A Peierls distortion of the t–J model on the stub chain at n = 1/3

Spin-½ electrons move on an infinite one-dimensional lattice with sites A, B, C, D, E and F in each cell, and the operators c are projected so that no site is doubly occupied. Each cell's bonds, with the far end's cell offset in brackets, are of two types:
  α (backbone): A–B, B–D, D–E, E–A(1), with t = 1, J = 1.5
  β (stubs): A–C, D–F, with t = 1.5, J = 3.38
Coordination numbers are 3 for A and D, 2 for B and E, and 1 for C and F.

  H = Σ_bonds [−t T_ij + J(S_i·S_j − (1/4) n_i n_j)],

with T_ij = Σ_σ (c†_iσ c_jσ + h.c.), n_i = n_i↑ + n_i↓ and S_i the spin at i. There are n = 1/3 electrons per site, or 2 per cell, and e is the ground-state energy per site. A static distortion multiplies t by 1 + u on A–B and B–D, and by 1 − u on D–E and E–A(1), at an elastic cost Ku² per site, with |u| ≤ 1. For which K does the minimum of Φ = e(u) + Ku² provably lie at u ≠ 0, and where?

Bounds on e, Φ and |u| are rounded outwards (lower ones down, upper ones up), and the limits on K down; a tiny safety margin can shift even round values. Gaps come from the printed numbers.

Lower bounds come from Anderson's argument. In a symmetry-averaged state equivalent terms have equal means, so one cell of H − μ Σ n_i has the same mean as any cluster operator h with the same total coefficient for each type of term. That mean is at least the lowest level of h over all particle numbers. The equivalent sites are A ~ D, B ~ E and C ~ F. At u ≠ 0 only the symmetries that keep the distortion count, so some types split. The coefficients are optimized on the sites A0 B0 D0 E0 F0, and then on A0 B0 C0 D0 E0 F0 A1 B1 C1, there with T_ij and S_i·S_j allowed on further pairs, in 3 s a point. Sites are named by position, so B1 is site B of cell 1. Upper bounds are from matrix-product states of bond dimension up to 56. The gap between the two is given relative to the energy 0.6994 that the undistorted trial state gains over uncorrelated sites, filled at random. At u = 0 these have energy −0.0591.

At u = 0, with sites numbered from 1 as listed, the coefficients on five sites, at μ = −2.28, round to
  h = −0.45 T_12 − 2.39 T_23 − 1.16 T_34 − 3 T_35 + S_1·S_2 + 2.98 S_2·S_3 + 2.02 S_3·S_4 + 6.76 S_3·S_5 + 0.7 n_1 n_2 − 1.69 n_2 n_3 − 0.51 n_3 n_4 − 1.69 n_3 n_5 + 0.15 n_1 + 4.41 n_3 + 3.14 n_2 + 1.42 n_4 + 4.56 n_5.
With 0, 1, 2, … electrons the lowest levels are about 0.00, −0.249, −0.247, 0.28, 1.90, 4.26. The proved minimum gives e ≥ [−0.2494 − 2.28 × 2]/6 ≥ −0.8016. A separate certificate, not shown, has less rounded coefficients, and its own minimum over all particle numbers gives −0.8013.

At u = 0.5, the coefficients on five sites, at μ = −2.17, round to
  h = −3 T_23 − T_34 − 3 T_35 + 0.01 S_1·S_2 + 2.99 S_2·S_3 + 3 S_3·S_4 + 6.76 S_3·S_5 + 1.61 n_1 n_2 − 2.36 n_2 n_3 − 0.75 n_3 n_4 − 1.69 n_3 n_5 − 0.57 n_1 + 4.91 n_3 + 2.17 n_2 + 4.34 n_5 + 2.17 n_4.
The levels are about 0.00, −0.571, −0.576, −0.42, 1.41, 4.01. The proved minimum gives e ≥ [−0.5759 − 2.17 × 2]/6 ≥ −0.8194. A separate certificate with less rounded coefficients gives −0.8191.

The table's other lower bounds, including all those on 9 sites, come from separate certificates that are not shown. Unless stated otherwise, what follows uses the better lower bound in each row.
u | lower bound, 5 sites | lower bound, 9 sites | upper bound | gap
0 | −0.8013 | −0.7689 | −0.7585 | 1.5%
0.1 | −0.8024 | −0.7705 | – | –
0.2 | −0.8037 | −0.7748 | −0.7674 | 1.1%
0.3 | −0.8069 | −0.7816 | −0.7762 | 0.77%
0.4 | −0.8120 | −0.7908 | −0.7871 | 0.53%
0.5 | −0.8191 | −0.8024 | −0.8001 | 0.33%
0.6 | −0.8282 | −0.8162 | −0.8149 | 0.19%
0.8 | −0.8540 | −0.8501 | −0.8498 | 0.043%
1 | −0.8920 | −0.8913 | – | –

The lattice distorts if some trial state has Φ below the lower bound at u = 0:
  u = 0.2: −0.7674 is too high
  u = 0.3: (−0.7689 + 0.7762)/0.3² proves it for K < 0.081
  u = 0.4: (−0.7689 + 0.7871)/0.4² proves it for K < 0.113
  u = 0.5: (−0.7689 + 0.8001)/0.5² proves it for K < 0.124
  u = 0.6: (−0.7689 + 0.8149)/0.6² proves it for K < 0.127
  u = 0.8: (−0.7689 + 0.8498)/0.8² proves it for K < 0.126
So u ≠ 0 for every K < 0.127. The bound from five sites would reach K < 0.075. If the trial energy at u = 0 were exact, the limit would be 0.222.

A symmetry reverses u, and e is concave in u since H is linear in it. So between grid points e lies above the chords of the lower bounds. At K = 0.1 the best trial state has Φ ≤ −0.8498 + 0.1 × 0.8² ≤ −0.7858.
range of u | slope of the chord | Φ is at least | verdict
0 to 0.1 | −0.016 | −0.7696 | excluded
0.1 to 0.2 | −0.043 | −0.7708 | excluded
0.2 to 0.3 | −0.068 | −0.7726 | excluded
0.3 to 0.4 | −0.092 | −0.7748 | excluded
0.4 to 0.5 | −0.116 | −0.7774 | excluded
0.5 to 0.6 | −0.138 | −0.7802 | excluded
0.6 to 0.8 | −0.1695 | −0.7861 | possible
0.8 to 1 | −0.206 | −0.7913 | possible
Solving for the crossings, and rounding outwards, leaves 0.77 ≤ |u| ≤ 1.

At K = 0.07, u = 0.8 gives Φ ≤ −0.8050, which leaves 0.79 ≤ |u| ≤ 1. At K = 0.2, u = 0.2 gives Φ ≤ −0.7594, which leaves |u| ≤ 0.4. At K = 0.6, u = 0 gives Φ ≤ −0.7585, which leaves |u| ≤ 0.16.